The Neumann gap of a polyomino of 18 squares

· · · A · · · ·
· B C D E · · ·
F G H I J K L M
N · · O P Q · ·
· · · · R · · ·

With ∂ψ/∂n = 0 on the boundary of these 18 unit squares, the continuum −∇² has λ₁ = 0. Bound λ₂. How good are the upper bounds from its area and moments?

Bounds are rounded outwards (lower ones down, upper ones up). Widths and ratios come from the printed bounds.

Let m be the mean of ψ on a square. Over adjacent pairs, Σ(m − m′)² ≤ ∫|∇ψ|², and the variance within the squares is at most ∫|∇ψ|²/π². Adding the variances between and within them gives 1/λ₂ ≤ 1/a + 1/π², where a is the gap of the squares' graph Laplacian.

Dropping BG, CH, EJ, JP and KQ leaves a tree. Join every pair of squares by its path. By Cauchy–Schwarz, 18/a is at most the largest total length of the paths through one link.

link | smaller side | sizes | each side's summed distances to it | total length
DI | ABCDE | 5, 13 | 5, 29 | 5×13 + 13×5 + 5×29 = 275
HI | FGHN | 4, 14 | 6, 29 | 4×14 + 14×6 + 4×29 = 256
IJ | JKLM | 4, 14 | 6, 29 | 4×14 + 14×6 + 4×29 = 256
IO | OPQR | 4, 14 | 5, 30 | 4×14 + 14×5 + 4×30 = 246
GH | FGN | 3, 15 | 3, 43 | 3×15 + 15×3 + 3×43 = 219
JK | KLM | 3, 15 | 3, 43 | 3×15 + 15×3 + 3×43 = 219
OP | PQR | 3, 15 | 2, 44 | 3×15 + 15×2 + 3×44 = 207
FG | FN | 2, 16 | 1, 58 | 2×16 + 16×1 + 2×58 = 164
KL | LM | 2, 16 | 1, 58 | 2×16 + 16×1 + 2×58 = 164
CD | BC | 2, 16 | 1, 44 | 2×16 + 16×1 + 2×44 = 136
FN | N | 1, 17 | 0, 74 | 17 + 74 = 91
LM | M | 1, 17 | 0, 74 | 17 + 74 = 91
BC | B | 1, 17 | 0, 60 | 17 + 60 = 77
PQ | Q | 1, 17 | 0, 60 | 17 + 60 = 77
PR | R | 1, 17 | 0, 60 | 17 + 60 = 77
AD | A | 1, 17 | 0, 46 | 17 + 46 = 63
DE | E | 1, 17 | 0, 46 | 17 + 46 = 63

So a ≥ 18/275 and λ₂ ≥ 0.0650. The full Laplacian has the diagonal (1, 2, 3, 4, 2, 2, 3, 3, 4, 4, 3, 2, 1, 1, 2, 4, 2, 1). With 0.151 taken off it, the pivots are 0.849, 1.85, 2.31, 2.24, 1.40, 1.85, 1.61, 1.26, 1.77, 1.76, 2.28, 1.41, 0.140, −0.461, 1.77, 2.93, 0.368, 0.0021. Only N's is negative, so a > 0.151 and λ₂ ≥ 0.148. From above, try a bilinear ψ with these corner values:

  ·   ·   ·   2   3   ·   ·   ·   ·
  ·  12  10   4   1  −2   ·   ·   ·
 19  15  10   4  −1  −6 −14 −19 −21
 20  18  10   1  −4  −8 −13 −19 −21
 21  21   ·  −3  −6  −9 −10   ·   ·
  ·   ·   ·   ·  −8  −8   ·   ·   ·

Summed from A to R, ∫|∇ψ|² = (22 + 96 + 216 + 106 + 154 + 82 + 276 + 360 + 204 + 160 + 264 + 184 + 24 + 34 + 154 + 88 + 76 + 24)/6 = 1262/3, ∫ψ² = (232 + 5016 + 1872 + 196 + 220 + 11704 + 6456 + 1584 + 102 + 892 + 3912 + 9598 + 14412 + 14416 + 400 + 1684 + 3634 + 2172)/36 = 39251/18 and ∫ψ = 0. Without its mean, ψ gives λ₂ ≤ 0.193. On triangles of diameter h, Crouzeix–Raviart elements with Liu's correction, and conforming linear ones, give these lower and upper bounds:

h | edges | lower | upper | width/upper | time
1 | 122 | 0.160 | 0.195 | 18% | 9 ms
1/2 | 460 | 0.169 | 0.183 | 7.7% | 20 ms
1/4 | 1784 | 0.1732 | 0.1784 | 2.9% | 40 ms
1/8 | 7024 | 0.1747 | 0.1768 | 1.2% | 0.3 s (also bounding λ₃ to λ₆)

From the picture's lower left corner, the centroid is (11/3, 5/2), the variances of x and y are 11/3 and 35/36, and their covariance is −2/9. So x, less its mean, gives λ₂ ≤ 0.273, which is 1.5 times the table's 0.1768. The disc of equal area (Szegő–Weinberger) gives 1.8412²π/18 ≤ 0.592, or 3.3 times.